Frustrating spins 2 and 5/2 on a 6-site fragment of the triangular lattice

Sites 1, 3, 5 have spin s = 5/2; sites 2, 4, 6 have spin s = 2. H = Σ J Sᵢ·Sⱼ over 7 bonds:
J = 3 on 4–5, 5–6
J = 2 on 1–2, 2–3, 3–4
J = x on 3–5, 4–6
As x rises from 0, bound the first point x* at which the ground state's total spin changes.

Bounds are rounded outwards (lower ones down, upper ones up), and the intercepts and slopes of the states' lines are rounded up. Percentages come from the printed bounds.

Write H = A + xB. For x ≤ 0, Lieb–Mattis applies to the sublattices {1,3,5} and {2,4,6}, of spins 3×5/2 = 15/2 and 3×2 = 6, so S = 3/2. Let E be the lowest energy with S = 3/2, and F that of the other 13 sectors. Certified diagonalization (0.2 s) gives, at x = 0:
S | multiplets | energy ≥ | slope ⟨B⟩ ≤
1/2 | 160 | −67.696 | 9.539
3/2 | 293 | −72.116 | 9.385
5/2 | 381 | −70.108 | 8.750
7/2 | 416 | −66.689 | 8.187
9/2 | 400 | −61.437 | 8.062
The 9 sectors left out have energy ≥ −54.357.

Split B into solvable pieces:
  S₃·S₅ ≥ −(5/2)×(5/2 + 1) = −8.75
  S₄·S₆ ≥ −2×(2 + 1) = −6
So B ≥ −8.75 − 6 = −14.75. By Weyl, F ≥ −70.108 − 14.75x while E's state at x = 0 gives E ≤ −72.115 + 9.385x, so x* ≥ 2.007/24.135 ≥ 0.0831.

E and F are concave, so they lie above their chords and below their states' lines ⟨A⟩ + x⟨B⟩. The spin holds while one of E's lines is under F's chords, and has changed once one of F's lines is under E's chords. A coarse scan first finds the spin changed at x = 4, so start there.
x = 4: E ≥ −86.227 with line −36.914 − 12.327x, and F ≥ −87.53 (S = 1/2) with line −34.907 − 13.155x.
  −72.115 + 9.385x minus F's chord is −2.007 at 0 and 52.955 at 4, so x* ≥ 4×2.007/54.962 ≥ 0.14.
  −34.907 − 13.155x minus E's chord is 37.209 at 0 and −1.3 at 4, so x* ≤ 4×37.209/38.509 ≤ 3.87.
x = 2: E ≥ −65.142 with line −49.379 − 7.88x, and F ≥ −64.41 (S = 5/2) with line −53.205 − 5.601x.
  −72.115 + 9.385x minus F's chord is −2.007 at 0 and 11.065 at 2, so x* ≥ 2×2.007/13.072 ≥ 0.30.
  −34.907 − 13.155x minus E's chord is 3.925 at 2 and −1.3 at 4, so x* ≤ 2 + 2×3.925/5.225 ≤ 3.51.
x = 1: E ≥ −63.63 with line −70.086 + 6.457x, and F ≥ −63.034 (S = 5/2) with line −67.002 + 3.97x.
  [0, 1] is safe: at worst, where two of E's lines meet at 2.029/2.928, −65.611 < −65.206.
  −70.086 + 6.457x minus F's chord is −0.595 at 1 and 7.238 at 2, so x* ≥ 1 + 1×0.595/7.833 ≥ 1.07.
x = 1.5: E ≥ −62.301 with line −58.879 − 2.28x, and F ≥ −62.471 (S = 5/2) with line −59.872 − 1.732x.
  −70.086 + 6.457x minus F's chord is −0.595 at 1 and 2.0705 at 1.5, so x* ≥ 1 + 0.5×0.595/2.6655 ≥ 1.11.
  −59.872 − 1.732x minus E's chord is 2.026 at 1 and −0.169 at 1.5, so x* ≤ 1 + 0.5×2.026/2.195 ≤ 1.47.
x = 1.3: E ≥ −62.2682 with line −64.867 + 1.9992x, and F ≥ −62.3453 (S = 5/2) with line −63.0302 + 0.527x.
  −70.086 + 6.457x minus F's chord is −0.595 at 1 and 0.6534 at 1.3, so x* ≥ 1 + 0.3×0.595/1.2484 ≥ 1.14.
  −63.0302 + 0.527x minus E's chord is 1.1268 at 1 and −0.0769 at 1.3, so x* ≤ 1 + 0.3×1.1268/1.2037 ≤ 1.29.
x = 1.2: E ≥ −62.5667 with line −67.2526 + 3.905x, and F ≥ −62.4579 (S = 5/2) with line −64.5273 + 1.7247x.
  [1, 1.2] is safe: at worst, at 1.2, −62.566 < −62.458.
  −67.2526 + 3.905x minus F's chord is −0.1087 at 1.2 and 0.1692 at 1.3, so x* ≥ 1.2 + 0.1×0.1087/0.2779 ≥ 1.239.
  −63.0302 + 0.527x minus E's chord is 0.1689 at 1.2 and −0.0769 at 1.3, so x* ≤ 1.2 + 0.1×0.1689/0.2458 ≤ 1.269.
x = 1.25: E ≥ −62.3936 with line −66.1445 + 3.0009x, and F ≥ −62.3866 (S = 5/2) with line −63.7937 + 1.1258x.
  [1.2, 1.25] is safe: at worst, at 1.25, −62.393 < −62.387.
  −66.1445 + 3.0009x minus F's chord is −0.006775 at 1.25 and 0.10197 at 1.3, so x* ≥ 1.25 + 0.05×0.006775/0.108745 ≥ 1.2531.
  −63.7937 + 1.1258x minus E's chord is 0.00715 at 1.25 and −0.06196 at 1.3, so x* ≤ 1.25 + 0.05×0.00715/0.06911 ≤ 1.2552.

So 1.2531 ≤ x* ≤ 1.2552. The width is 0.17% of the lower end, and Weyl's bound reached 6.6% of that end. To first order in x, S = 5/2 would cross at (−70.108 + 72.116)/(9.385 − 8.75) ≈ 3.16. Classical spins start to cant near 0.829. Further diagonalization finds a ground state with S = 5/2 at x = 1.26; S = 3/2 at x = 2 and 3; S = 1/2 at x = 4, 6, 10 and 20.